Quantum Max Cut on a graph with 9 vertices and 11 edges, with weights

On 9 qubits, hᵢⱼ = (1 − SWAPᵢⱼ)/2 projects on a singlet. Bound the top eigenvalue λ of Σ w hᵢⱼ over the 11 edges:
w = 2 on 1–2, 1–8, 2–3, 3–4, 4–5, 5–6, 6–8
w = 1 on 6–7, 6–9, 7–8, 8–9

Bounds are rounded outwards (lower ones down, upper ones up). Percentages come from the printed bounds, and the share of λ that the matching achieves is rounded down.

Any state's score bounds λ from below. A maximum cut, {1,3,5,7,9} | {2,4,6,8}, misses 6–8, and scores 16/2 as a product state. Singlets on the matching 1–8, 2–3, 4–5, 6–7 leave 1/4 on the other edges, and score 7 + 11/4 = 9.75.

From above, a star of d edges has Σh ≤ (d+1)/2, so the positive parts of 2⟨h⟩ − 1 form a fractional matching. Its dual, yᵢ + yⱼ ≥ w with y = 1 on {1…6,8} (0 elsewhere), gives λ ≤ (18 + 7)/2 = 12.5.

Squares of Hermitian operators are nonnegative, and expand by h² = h and {hᵢⱼ, hᵢₖ} = (hᵢⱼ + hᵢₖ − hⱼₖ)/2. Images are under the 4 symmetries generated by (7 9) and (1 5)(2 4)(6 8).
  (3 − 2(h₁₂ + h₁₈))² = 9 − 6(h₁₂ + h₁₈) − 2h₂₈, weight 2, 2 images
  (3 − 2(h₂₃ + h₃₄))² = 9 − 6(h₂₃ + h₃₄) − 2h₂₄, weight 2
  (3 − 2(h₆₇ + h₆₈ + h₇₈))² = 9 − 6(h₆₇ + h₆₈ + h₇₈), weight 1, 2 images
The weighted sum is ≥ 0, with constant 2×2×9 + 2×9 + 2×9 = 72. Dropping non-edges, each coefficient of −h should reach 6w:
  1–2, 4–5: 2×6 = 12
  1–8, 5–6: 2×6 = 12
  2–3, 3–4: 2×6 = 12
  6–7, 6–9, 7–8, 8–9: 6
  6–8: 2×6 = 12
So λ ≤ 72/6 = 12.

Diagonalization certifies 11.06436 ≤ λ ≤ 11.06437. Measured from the lower end, the stars are 13% off and these squares 8.5%. At level k of a hierarchy, a semidefinite program finds the best sum of squares of degree-k polynomials in Paulis or swaps:
  Pauli level 1 (17 moments): λ ≤ 15.3163, 38% off
  swap level 1 (152 moments): λ ≤ 11.3426, 2.5% off
  Pauli level 2 (152 moments, 0.1 s): λ ≤ 11.1205, 0.51% off
  swap level 1 plus products of two edges (309 moments, 0.2 s): λ ≤ 11.06438, <0.001% off

Uncertified ⟨h⟩ at swap level 1 (in brackets, the top eigenstate), for one edge of each symmetry class: 0.70 (0.65) on 1–2, 0.72 (0.77) on 1–8, 0.71 (0.70) on 2–3, 0.50 (0.55) on 6–7, 0.44 (0.18) on 6–8. The relaxation puts 7.555 on the 21 pairs within {1…6,8}, where a total spin ≥ 1/2 allows (7 − 1)(7 + 3)/8 = 7.5. That constraint alone gives 11.3382, closing 2% of the gap.

Total spin 9/2 scores 0. For each lower total spin S, the top eigenvalue, and its bound from swap level 1 with ⟨hS²⟩ = S(S+1)⟨h⟩ imposed:
  S = 7/2, irrep [8,1], dimension 9 − 1 = 8: x/2 ≈ 4.481, where x³ − 16x² + 72x − 80 = 0; bound 4.482
  S = 5/2, irrep [7,2], dimension 36 − 9 = 27: 7.962; bound 8.273
  S = 3/2, irrep [6,3], dimension 84 − 36 = 48: 10.256; bound 10.668
  S = 1/2, irrep [5,4], dimension 126 − 84 = 42: 11.064; bound 11.287
Only S = 1/2 has a bound reaching λ.

By the printed squares alone, the matching achieves 9.75/12 ≥ 81.2% of λ.